A two-electron Si quantum dot in a magnetic field

Two electrons move in a continuous plane with ħω₀ = 5 meV of parabolic confinement and a perpendicular field of 2 T. Si is modelled by one band with m* = 0.19, dielectric constant 11.7 and |g*| = 2, taking 1 hartree = 27211.4 meV and μ_B = 0.057884 meV/T as exact. Is the ground state a singlet or a triplet?

Bounds on ε, on energies and on the fields at which levels change order are rounded outwards (lower ones down, upper ones up). Percentages come from the printed bounds.

In meV, ½ħω_c = 0.057884 × 2/0.19 = 0.609305, ħω = √(5² + 0.609305²) = 5.03699, and the effective hartree is 27211.4 × 0.19/11.7² = 37.7688. So the relative motion is p² + r²/4 + λ/r with λ = √(37.7688/5.03699) = 2.73830. If λ/r raises its lowest level of angular momentum m by ε, the energy is 5.03699(2 + m + ε) − 0.609305m, less 2 × 0.057884 × 2 = 0.23154 for the triplets of odd m. Only m ≥ 0 can win.

In the free state, Bazley gives ε ≥ min(λ/⟨r⟩, 2), and first order ε ≤ λ⟨r⟩/(2m + 1). The tangent 1/r ≥ 3/2a − r²/2a³ leaves an oscillator.
m | ⟨r⟩ | Bazley | a | tangent | first order
0 | √(π/2) | 2.000 | 2 | 2.0537 + 1(√0.3154 − 1), so 1.615 | 3.432
1 | (3/2)√(π/2) | 1.456 | 2.3 | 1.7858 + 2(√0.5499 − 1), so 1.268 | 1.716
2 | (15/8)√(π/2) | 1.165 | 2.7 | 1.52128 + 3(√0.72176 − 1), so 1.069 | 1.287

Now let f be that state times n powers of r. Rayleigh–Ritz gives upper bounds, and the inner projection λ/r ≥ λ|g⟩⟨g|r|g⟩⁻¹⟨g|, on the functions g = (free Hamiltonian − energy)f, gives lower ones.
m | at λ = 0 | simple bounds | n = 8
0 | 10.074 | [20.147, 27.361] | [21.00327, 21.00328]
1 | 14.270 | [21.603, 22.914] | [21.91602, 21.91603]
2 | 18.929 | [24.797, 25.412] | [25.03449, 25.03450]
The tangent at a = 3 puts m = 3 above 27.862 even with the Zeeman term, and rises by about 3.9 for each further m. So the ground state is the m = 0 singlet, with the m = 1 triplet 0.91274 to 0.91276 meV higher. Of the listed m, the simple bounds would leave m = 0 and 1 open.

The first five m have these energies at other fields, where a higher m may lie lower.
B (T) | ħω | λ | m = 0 | m = 1 | m = 2 | m = 3 | m = 4
0 | √(25 + 0²) = 5.000 | 2.748 | [20.878, 20.879] | [22.614, 22.615] | [26.081, 26.082] | [30.187, 30.188] | [34.590, 34.591]
0.5 | √(25 + 0.1523²) = 5.002 | 2.748 | [20.886, 20.887] | [22.413, 22.414] | [25.787, 25.788] | [29.685, 29.686] | [33.996, 33.997]
1 | √(25 + 0.3047²) = 5.009 | 2.746 | [20.909, 20.910] | [22.230, 22.231] | [25.515, 25.516] | [29.208, 29.209] | [33.432, 33.433]
3 | √(25 + 0.9140²) = 5.083 | 2.726 | [21.158, 21.159] | [21.671, 21.672] | [24.637, 24.638] | [27.556, 27.557] | [31.471, 31.472]
4 | √(25 + 1.219²) = 5.146 | 2.709 | [21.372, 21.373] | [21.494, 21.495] | [24.322, 24.323] | [26.878, 26.879] | [30.663, 30.664]
6 | √(25 + 1.82792²) = 5.32365 | 2.664 | [21.968, 21.969] | [21.331, 21.332] | [23.924, 23.925] | [25.798, 25.799] | [29.371, 29.372]

These selected pairs of levels provably change order:
m | n | between (T) | width/upper end | time
0 and 1 | 2 | 3.70 and 6.10 | 39% | 0.44 s
0 and 1 | 3 | 4.3160 and 4.3173 | 0.030% | 0.25 s
0 and 1 | 4 | 4.31652 and 4.31655 | 0.00069% | 0.23 s
1 and 3 | 8 | 21.93534 and 21.93535 | 4.6×10⁻⁵% | 0.27 s